A strict-correlation bound on the ground state of four electrons hopping on 9 sites in a row

A finite lattice model has four spin-½ electrons, at most two per site. The sites are at A 0, B 1, C 2, D 3, E 4, F 5, G 6, H 7, J 8. The Coulomb pair energy 60/r is rounded to w = 60, 30, 20, 15, 12, 10, 9, 8 at distances r = 1, 2, 3, 4, 5, 6, 7, 8. A pair on one site has w = 180. An attraction −w to each of A, E and F (−180 on the site itself) gives the rounded site energies v = A −207, B −95, C −80, D −110, E −255, F −252, G −100, H −59, J −43. With n_i counting the particles on site i, the Hamiltonian is Ĥ = T + Σ v_i n_i + W, where W is the total repulsion and T hops with amplitude −t = −15 along the bonds AB, BC, CD, DE, EF, FG, GH, HJ. E₀ is its lowest eigenvalue.

Bounds are rounded outwards (lower ones down, upper ones up). Gaps come from the printed numbers.

The pair energies are
    A   B   C   D   E   F   G   H   J
A 180  60  30  20  15  12  10   9   8
B     180  60  30  20  15  12  10   9
C         180  60  30  20  15  12  10
D             180  60  30  20  15  12
E                 180  60  30  20  15
F                     180  60  30  20
G                         180  60  30
H                             180  60
J                                 180

Upper bounds. Without hopping, a best configuration (list of occupied sites) is AAEF, with repulsion 180 + 15 + 12 + 15 + 12 + 60 = 294 and site energy −921, so E₀ ≤ −627. A trial vector from diagonalizing 1296 states of least |S_z| gives E₀ ≤ −668.92, with ⟨n⟩ = A 1.05, B 0.15, C 0.15, D 0.20, E 1.12, F 1.12, G 0.15, H 0.05, J 0.01. Gaps are relative to the 41.92 that hopping gains.

Lower bounds. For any potential u, Ĥ = (T + Σ (v_i + u_i) n_i) + (W − Σ u_i n_i). The first part describes free fermions, and is at least the sum of its lowest filled levels, which are rounded down here. The second is classical, and is at least its minimum over the 414 configurations.
1. Take u = 0. The filled levels sum to −2·269.96 − 2·240.11 = −1020.14. The classical minimum is 100, at ACFJ (tied with ADGJ). So E₀ ≥ −920.14 (gap 599%).
2. Take u = −v, which leaves bare hopping. The filled levels sum to −2·28.54 − 2·24.28 = −105.64. The classical minimum is 294 − 921 = −627, at AAEF (tied with ABEF, ACEF, ADEF, AEEF, AEFF, AEFG, AEFH and AEFJ). So E₀ ≥ −732.64 (gap 152%).
3. Take the mean field of the trial occupations, Σ_{j≠i} w_ij ⟨n_j⟩ + 90⟨n_i⟩, rounded and shifted: u = (83, 72, 64, 96, 148, 142, 75, 25, 0). The filled levels sum to −2·126.23 − 2·125.76 = −503.98. The classical minimum is 197 − 469 = −272, at ADEF. So E₀ ≥ −775.98 (gap 255%).
4. Maximize over u, which is Kohn–Sham theory with the strictly correlated functional, and round: u = (141, 52, 37, 67, 177, 175, 57, 16, 0). The filled levels sum to −2·97.06 − 2·75.88 = −345.88. The classical minimum is 182 − 545 = −363, at ABEF (tied with ACEF, ADEF, AEFG, AEFH and AEFJ). So E₀ ≥ −708.88 (gap 95%).

Before u is rounded, mixtures of the free ground states and of the classical minima share one density, A 1.00, B 0.44, C 0.21, D 0.19, E 1.00, F 1.00, G 0.13, H 0.02, J 0.004 (uncertified; rounding makes them total 3.99). The determinant of the filled levels is itself a trial state, with energy at most −603.0, which is worse than not hopping at all. The gap of 39.96 has two sources: the trial vector lies 21.10 above step 4's sum of levels and 18.86 above its classical minimum. Eight of the vector's likeliest configurations are
configuration | repulsion W | Σu | W − Σu above its minimum | probability
ADEF | 20 + 15 + 12 + 60 + 30 + 60 = 197 | 560 | 0 | 0.172
AEEF | 15 + 15 + 12 + 180 + 60 + 60 = 342 | 670 | 35 | 0.136
ACEF | 30 + 15 + 12 + 30 + 20 + 60 = 167 | 530 | 0 | 0.135
AEFF | 15 + 12 + 12 + 60 + 60 + 180 = 339 | 668 | 34 | 0.125
ABEF | 60 + 15 + 12 + 20 + 15 + 60 = 182 | 545 | 0 | 0.124
AEFG | 15 + 12 + 10 + 60 + 30 + 60 = 187 | 550 | 0 | 0.118
AAEF | 180 + 15 + 12 + 15 + 12 + 60 = 294 | 634 | 23 | 0.056
AEFH | 15 + 12 + 9 + 60 + 20 + 30 = 146 | 509 | 0 | 0.045

Changing the hopping, with u optimized anew and each gap relative to that hopping's gain:
t | E₀ ≥, with u = 0 | E₀ ≥, best u | E₀ ≤ | gap
1 | −914.1 | −632.46 | −629.25 | 143%
3 | −914.3 | −643.37 | −633.97 | 135%
10 | −916.8 | −681.57 | −652.90 | 111%
15 | −920.2 | −708.88 | −668.92 | 95%
30 | −939.1 | −790.70 | −728.65 | 61%
100 | −1263.6 | −1193.77 | −1116.70 | 16%